Lower bounds from smaller clusters, for charges (+4, −1, −1, −1, −1) of masses (3, 1, 1, 1, 1)

Five point charges move in continuous three-dimensional space, with H = Σ pᵢ²/2mᵢ + Σᵢ<ⱼ qᵢqⱼ/rᵢⱼ and ħ = 1. Particles 1 to 5 have charges +4, −1, −1, −1, −1 and masses 3, 1, 1, 1, 1. E is the bottom of the spectrum, at zero total momentum. No exclusion principle is imposed, as if identical particles were bosons or all had different internal states. Labels such as 12 name groups of particles. Bound E by splitting H.

Bounds are rounded outwards (lower ones down, upper ones up). Gaps, and percentages of them, come from the printed numbers.

If H is split into pieces, E is at least the sum of their ground energies. An attraction −g/r with kinetic energy νk²/2, where the momentum k is conjugate to the separation, has the ground energy −g²/(2ν). An isolated pair has ν = 1/mᵢ + 1/mⱼ:
attracting pairs | g | ν | energy alone
12, 13, 14, 15 | 4 | 4/3 | −6

Drop the repulsions (23, 24, 25, 34, 35, 45) and divide each particle's kinetic energy equally among its attractions. Rounded down, the pairs get ν₁₂ = ν₁₃ = ν₁₄ = ν₁₅ = 13/12, so E ≥ −½[4 × 16/(13/12)] ≥ −29.539. Tuning the shares was found to gain under 1%.

At zero total momentum p₁ can be eliminated, and any combination Σcₙpₙ with cⱼ − cᵢ = 1 (and c₁ = 0) is conjugate to the separation of i and j. A semidefinite program picks
k₁₂ = p₂ + 0.117p₃ + 0.117p₄ + 0.117p₅, ν₁₂ = 1.278
k₁₃ = 0.117p₂ + p₃ + 0.117p₄ + 0.117p₅, ν₁₃ = 1.278
k₁₄ = 0.117p₂ + 0.117p₃ + p₄ + 0.117p₅, ν₁₄ = 1.278
k₁₅ = 0.117p₂ + 0.117p₃ + 0.117p₄ + p₅, ν₁₅ = 1.278
To three decimals, Σνk² is 1.33p₂² + 1.33p₃² + 1.33p₄² + 1.33p₅² + 0.668p₂·p₃ + 0.668p₂·p₄ + 0.668p₂·p₅ + 0.668p₃·p₄ + 0.668p₃·p₅ + 0.668p₄·p₅, and twice the kinetic energy is 1.333p₂² + 1.333p₃² + 1.333p₄² + 1.333p₅² + 0.667p₂·p₃ + 0.667p₂·p₄ + 0.667p₂·p₅ + 0.667p₃·p₄ + 0.667p₃·p₅ + 0.667p₄·p₅. Unrounded, the latter minus the former is positive semidefinite. So E ≥ −½[4 × 16/1.278] ≥ −25.040.

A triple can also keep part of a repulsion. Each takes a positive part of the kinetic form, which fixes its three ν (rounded here, with their shares of the isolated values; the rest of each is spent in triples that lack that pair). Its energy is at least inf (hφ)/φ for its Hamiltonian h and any φ > 0 (Barta). Here log φ is a polynomial of 255 terms in compactified distances, and Bernstein expansions verify the infimum. With optimized shares:
123 (and likewise 124, 125, 134, 135, 145): potential −(4/3)/r₁₂ − (4/3)/r₁₃ + 1/r₂₃, with ν₁₂ = 0.4411 (33%), ν₁₃ = 0.4411 (33%), ν₂₃ = 0.4857 (24%). Its pair 12 alone would have −2.015, and the triple is above −2.4832.
So E ≥ −6 × 2.4832 ≥ −14.900.

From above, 300 correlated Gaussians give E ≤ −14.506, in ball arithmetic. Relative to that energy:
pieces | E ≥ | gap | seconds
pairs, equal shares | −29.539 | 104% | –
pairs, mixed momenta | −25.040 | 73% | 0.02
triples | −14.900 | 2.7% | 23
Thus −14.900 ≤ E ≤ −14.506, from the row for triples. Triples close 96% of the gap that pairs leave.

The rest is uncertified. The triples' own trial energies add up to −14.854, so up to about 12% of their gap comes from bounding them, and the rest from the splitting. With the repulsions dropped, the best triples would give about −24.9. In the Gaussian state the repulsion is 8.28 (23, 24, 25, 34, 35, 45), or 79% of the pairs' gap of 10.534.

The relaxations' optimal ⟨1/r⟩, beside the Gaussian state's:
pairs | coupling | pairs' optimum | triples' optimum | Gaussians
12, 13, 14, 15 | −4 | 3.13 | 2.3 | 2.33
23, 24, 25, 34, 35, 45 | +1 | dropped | 1.3 | 1.38